¹⁰Be in the p3/2–p1/2 shell model with a surface delta force

¹⁰Be is modelled as two protons and four neutrons outside an inert ⁴He core, in the finite basis of the orbits 0p3/2 and 0p1/2 at ε = 0 and 3 MeV. They interact only through the surface delta force −4πA δ(Ω₁₂), with all radial integrals set to 1 and A = 2 MeV for pairs of isospin 0 and 1.2 MeV for isospin 1. Bound the ground-state energy E, the lowest of 51 levels.

After allowing for any numerical error, bounds are rounded outwards (lower ones down, upper ones up). Gaps come from the printed numbers.

Diagonal elements of the interaction V, in MeV:
p3/2–p3/2, J = 0…3: −2.40, −2.40, −0.48, −2.40
p3/2–p1/2, J = 1, 2: −4.00, −2.40 (T = 0) and 0, −0.96 (T = 1)
p1/2–p1/2, J = 0, 1: −1.20, −2.00
Between J = 0 pairs in p3/2, p1/2, V ≈ [−2.40, −1.70; −1.70, −1.20].

Average over all determinants of protons (p3/2)², neutrons (p3/2)⁴. Pair counts times means of the unrounded V, isospin 0 then 1, are 5·(−2.400) + 10·(−0.800) for p3/2–p3/2. With Σε = 0, this centroid, which E can't exceed, is about −20.00.

H is the sum over 15 pairs of V + (ε₁ + ε₂)/5, whose lowest eigenvalues, with their (J, T), are at least −5.618 (1, 0), −3.279 (0, 1), −2.401 (3, 0) and −1.801 (2, 0). So E ≥ 15·(−5.618) ≥ −84.27. By Yang's bound one pair state holds at most 6·8/(2·12) = 2 pairs, so filling the multiplets gives E ≥ 6·(−5.618) + 6·(−3.279) + 3·(−2.401) ≥ −60.59.

Minimizing ⟨H⟩ over two-body density matrices that obey necessary conditions gives a lower bound. Coupled to good angular momentum, the matrix has 15 entries, with ⟨T²⟩ ≥ 2. D, Q and G require ⟨O†O⟩ ≥ 0 for O = aa, a†a† and a†a, and T1 and T2 require ⟨O†O + OO†⟩ ≥ 0 for a†a†a† and a†a†a, in blocks labelled by the rank and isospin of O. Where a row's optimum clearly violates a block not yet imposed, one is named. The last row gives up isospin averaging, to fix exactly Z = 2 valence protons.
conditions | blocks, largest size | E ≥ | gap | violated eigenvalue | time
D | 6, 3 | −60.88 | 721% | G(1, 0): −2.1 | 20 ms
DQ | 12, 3 | −60.01 | 703% | G(1, 0): −2.0 | 20 ms
DG | 14, 4 | −28.15 | 64% | Q(1, 0): −0.034 | 30 ms
DQG | 20, 4 | −28.09 | 62% | T2(3/2, 1/2): −0.23 | 30 ms
+T1 | 27, 5 | −25.56 | 12% | T2(1/2, 1/2): −0.0029 | 40 ms
+T2 | 36, 17 | −25.53 | 11% | – | 90 ms
+sharp Z | 40, 33 | −25.10 | 2.4% | – | 0.2 s
From above, Hartree–Fock (60 ms) gives −21.98 and diagonalization (51 states, 10 ms) gives −24.98. So −25.10 ≤ E ≤ −24.98 MeV, with the lower bound from the +sharp Z row, whose own certificate isn't printed. Gaps to that upper bound are shares of 4.98 MeV, the trial state's gain below the centroid.

In the trial state, the DQG certificate's squares make up its gap of 3.11 MeV (G 92%, Q 8%). Of its 8 G blocks, these matter most. Listed, from unrounded values, are the lowest eigenvalue at the DQ optimum, the MeV lost if the block is dropped, its squares' value in the trial state, and the main transitions in its leading square.
block | eigenvalue | loss | value | transitions
(1, 0) | −2.00 | 8.3 | 0.09 | 36% p3/2→p3/2, 33% p1/2→p3/2, 26% p1/2→p1/2
(1, 1) | −0.33 | 0.63 | 1.99 | 45% p1/2→p3/2, 31% p3/2→p3/2, 20% p3/2→p1/2
(2, 1) | −0.33 | 0.29 | 0.69 | 61% p1/2→p3/2, 33% p3/2→p3/2, 6% p3/2→p1/2
(2, 0) | −0.89 | 0.0054 | 0.10 | 77% p3/2→p3/2, 23% p1/2→p3/2

The orbits' occupations (uncertified), and the number of pairs in the fullest J = 0 isotriplet, with I the total spin:
optimum | p3/2 | p1/2 | pairs | ⟨I²⟩
DQ | 4.00 | 2.00 | 10.00 | −56.0
DQG | 4.67 | 1.33 | 1.50 | 0.04
+T1 | 5.12 | 0.88 | 1.78 | 0.0
+T2 | 5.14 | 0.86 | 1.77 | 0.1
Hartree–Fock | 5.55 | 0.45 | 1.71 | 4.9
diagonalization | 5.36 | 0.64 | 2.24 | 0

With ⟨H⟩ ≤ −24.98 added, the last rung proves that the lowest state has, on average, 4.97 to 5.52 nucleons in p3/2 and 0.48 to 1.03 in p1/2. So p3/2 holds at least 0.48 fewer than the 6 of simple filling.